The one-dimensional soft-Coulomb model of H₃

Three electrons on a continuous line repel by w(r) = 1/√(r² + 2.25), in atomic units. Fixed nuclei of charges 1, 1 and 1 at x = −3, 0 and 3 attract each with v(x) = −1/√((x + 3)² + 2.25) − 1/√(x² + 2.25) − 1/√((x − 3)² + 2.25). E is the lowest doublet, and E′ the lowest quartet. Nuclear repulsion is not included.

Bounds, including those on v and orbital energies, are rounded outwards (lower ones down, upper ones up). Gaps come from the printed numbers.

Cutting the line at ±17 with Neumann conditions can only lower E, and v ≥ −0.180 outside. With one, two or three electrons out there, their repulsion dropped and the rest bounded as below, the energy is at least −1.882 − 0.180 = −2.062, −1.137 − 2 × 0.180 = −1.497 or −3 × 0.180 = −0.540. So a lower bound for |x| < 17 holds on the whole line, up to −2.062.

At the nuclei, v(0) = −1/√11.25 − 2/3 − 1/√11.25 = −1.263 and v(3) = −1/√38.25 − 1/√11.25 − 2/3 = −1.126. Inside the cuts, orbitals 1 to 5 have energies of at least −1.137, −0.952, −0.762, −0.549, −0.412. Dropping w gives E ≥ −2 × 1.137 − 0.952 = −3.226.

A preliminary trial state gives E ≤ −2.24. Bazley's inequality w ≥ P[P(w + c)⁻¹P]⁻¹P − c holds for any projection P and shift c > 0. If P keeps the orbital products with energy under the cutoff −2.24 + 3c, all others stay at or above −2.24, and a finite matrix gives the bound. Projected singly, the pairs in the orbitals (1,1,2), even or odd under exchange, would trade means for harmonic means:
pair | number | ⟨w⟩ | 1/⟨1/(w + 0.02)⟩ − 0.02
(1,1) even | 1 | 0.454 | 0.397
(1,2) odd | 1.5 | 0.368 − 0.088 ≈ 0.280 | 0.250
(1,2) even | 0.5 | 0.368 + 0.088 ≈ 0.456 | 0.401
First order is about −3.226 + 0.454 + 1.5 × 0.280 + 0.5 × 0.456 ≈ −2.124. The cutoff −2.18 keeps 43 doublets and gives −2.249. The best trial state's main configurations in the first eight orbitals have these uncertified weights.
orbitals | energy | in that matrix's lowest state | in the best trial state
(1,1,2) | −2 × 1.137 − 0.952 = −3.226 | 0.7267 | 0.7132
(1,2,3) | −1.137 − 0.952 − 0.762 = −2.851 | 0.1771 | 0.1816
(1,1,4) | −2 × 1.137 − 0.549 = −2.823 | 0.0783 | 0.0810
(1,3,4) | −1.137 − 0.762 − 0.549 = −2.448 | 0.0083 | 0.0093
(2,3,3) | −0.952 − 2 × 0.762 = −2.476 | 0.0038 | 0.0041
(1,2,5) | −1.137 − 0.952 − 0.412 = −2.501 | 0.0033 | 0.0037
(2,2,4) | −2 × 0.952 − 0.549 = −2.453 | 0.0019 | 0.0021
all others | – | 0.0006 | 0.0050

Rayleigh–Ritz with walls at ±17 gives upper bounds, and gaps are relative to w's effect, 0.981.
c | cutoff | Neumann states | lower | upper | gap | time
0.02 | −2.18 | 43 | −2.2485 | −2.2412 | 0.74% | 40 ms
0.15 | −1.79 | 112 | −2.2462 | −2.2446 | 0.16% | 80 ms
0.3 | −1.34 | 282 | −2.24553 | −2.24499 | 0.055% | 0.10 s
0.7 | −0.14 | 1349 | −2.245218 | −2.245136 | 0.0084% | 1.1 s
So −2.245218 ≤ E ≤ −2.245136. Removing electrons in turn (the least spin is lowest, by Lieb–Mattis) leaves H₃⁺ in [−1.88123, −1.88122], costing 0.363906 to 0.363998, then H₃²⁺ in [−1.13608, −1.13607], costing 0.74514 to 0.74516.

The same method encloses the other state.
state | bound without w (inside the cuts) | main orbitals and weight | lower | upper | minus E
lowest quartet | −2.851 | (1,2,3), 84% | −2.096515 | −2.096475 | [0.148621, 0.148743]

Moving the three nuclei gives:
spacings | nuclear repulsion | that plus E | E′ − E
2, 2 | 2w(2) + w(4) = 1.0341 | [−1.47421, −1.47381] | [0.27617, 0.27679]
2.5, 2.5 | 2w(2.5) + w(5) = 0.8776 | [−1.49146, −1.49118] | [0.20729, 0.20775]
3, 3 | 2w(3) + w(6) = 0.7579752 | [−1.487243, −1.487160] | [0.148621, 0.148743]
3.5, 3.5 | 2w(3.5) + w(7) = 0.6649 | [−1.47410, −1.47374] | [0.10082, 0.10141]
4.5, 4.5 | 2w(4.5) + w(9) = 0.5312 | [−1.44599, −1.44585] | [0.03918, 0.03942]
So along this path the total has a local minimum between (2, 2) and (3, 3).